An interlayer exciton in a magnetic field

The carriers' planes are d = 1 apart, so v = 1/√(r² + 1). In excitonic units the relative motion in the continuum plane has H = −½∇² + V, with V = −v + 0.125r² for equal masses and zero pseudomomentum in a field B = 1. Enclose E, the lowest level with angular momentum m = 2.

Bounds are rounded outwards (lower ones down, upper ones up), and coefficients so as to lower each tangent and raise the parabola. Gaps and percentages come from the printed numbers.

On radial functions, with measure r dr, H = −½(d²/dr² + (1/r)d/dr) + 2/r² + V. Near 0, v ≈ 1 − 0.5r², and far out v ≈ 1/r − 0.5/r³. Since V ≥ −1/r, the Coulomb level with no nodes, n = 5/2, gives E ≥ −1²/(2·2.5²) = −2/25. V is convex in 1/r, so it lies above its tangent at r = 2.1, 1.574 − 3.052/r. Hence E ≥ 1.574 − 3.052²/(2·2.5²) ≥ 0.828. V is concave in r², so it lies below the parabola −0.5663 + 0.1567r² that touches at r = 2.3. Its frequency is ω = √0.3134, so E ≤ −0.5663 + 3ω ≤ 1.1132.

The positive function ψ = r² (r + 32)^(576) exp(−18.096r) has
  Hψ/ψ = V − 163.732608 + 0.24/r + 10468.296/(r + 32) − 165600/(r + 32)².
Interval arithmetic shows that this exceeds 1.06 everywhere, so by Barta's theorem E does too.
Some values, each from the unrounded v:
r | r·v | V | tangent | parabola | Hψ/ψ
0.07 | 0.0698 | −0.997 | −42.0 | −0.566 | 4.11
0.2 | 0.196 | −0.976 | −13.7 | −0.560 | 1.88
0.6 | 0.514 | −0.812 | −3.51 | −0.510 | 1.15
1 | 0.707 | −0.582 | −1.48 | −0.410 | 1.08
2 | 0.894 | 0.0528 | 0.0480 | 0.0605 | 1.08
3 | 0.949 | 0.809 | 0.557 | 0.844 | 1.07
6 | 0.986 | 4.34 | 1.07 | 5.07 | 1.44
10 | 0.995 | 12.4 | 1.27 | 15.1 | 4.06

Temple's E ≥ ⟨H⟩ − variance/(ρ − ⟨H⟩) needs a floor ρ under all but one level of m = 2. The tangent at r = 2.6, with n = 7/2, gives 2.488 − 5.208²/(2·3.5²) ≥ 1.38. Counting nodes in a staircase below V gives ρ = 2.09. The trial φ = r² (1 + 1.7r)exp(−1.7r) has Hφ = r² (8.67 − 2.4565r)exp(−1.7r) + Vφ, so ⟨H⟩ ≈ 0.86700 − 0.44424 + 0.70069 = 1.12345, the first term being kinetic, with variance 0.124. Subtracting 0.124/0.967 gives E ≥ 0.99.

Lehmann's and Ritz's bounds from r² (1 + αr)exp(−αr), with a geometric sequence of α chosen afresh in each row. The moments (uncertified) are Ritz's, and the variance is that of the mixture with the highest Temple bound. Gaps are relative to the last ⟨v⟩.
functions | first α | ratio | ⟨r⟩ | ⟨v⟩ | variance | lower | upper | gap/⟨v⟩ | seconds, given the α
1 | 1.7 | – | 2.22 | 0.444 | 0.12 | 0.99 | 1.13 | 0.32 | 0.009
2 | 2 | 1.2 | 2.23 | 0.435 | 0.034 | 1.055 | 1.088 | 0.076 | 0.009
3 | 2.3 | 1.2 | 2.20 | 0.437 | 0.022 | 1.065 | 1.080 | 0.035 | 0.01
5 | 2 | 1.2 | 2.21 | 0.435 | 0.013 | 1.0720 | 1.0773 | 0.012 | 0.02
8 | 2 | 1.2 | 2.22 | 0.434 | 1.9e-4 | 1.07580 | 1.07599 | 4.4e-4 | 0.02
12 | 0.7 | 1.2 | 2.22 | 0.434 | 3.4e-5 | 1.075932 | 1.075957 | 5.8e-5 | 0.03
17 | 0.5 | 1.2 | 2.22 | 0.434 | 1.1e-6 | 1.0759534 | 1.0759546 | 2.8e-6 | 0.04

So 1.0759534 ≤ E ≤ 1.0759546. Half of the variance comes from r < 1.8 with one function, and from r < 4.3 with 17. Relative to ⟨v⟩, the earlier lower bounds fall short of the best upper one by 266% (Coulomb), 57% (tangent) and 3.7% (Barta).

Some low levels:
m, level | tangent | parabola | lower | upper
0, 1 | −0.51 | −0.113 | −0.18076 | −0.18073
1, 1 | 0.2249 | 0.5366 | 0.48341 | 0.48342
0, 2 | 0.2249 | 1.1132 | 1.01449 | 1.01454
2, 1 | 0.828 | 1.1132 | 1.07595 | 1.07596
1, 2 | 0.828 | 1.662 | 1.57306 | 1.57324
0, 3 | 0.828 | 2.197 | 2.0884 | 2.0895
So 2p lies at least 0.531 below 2s.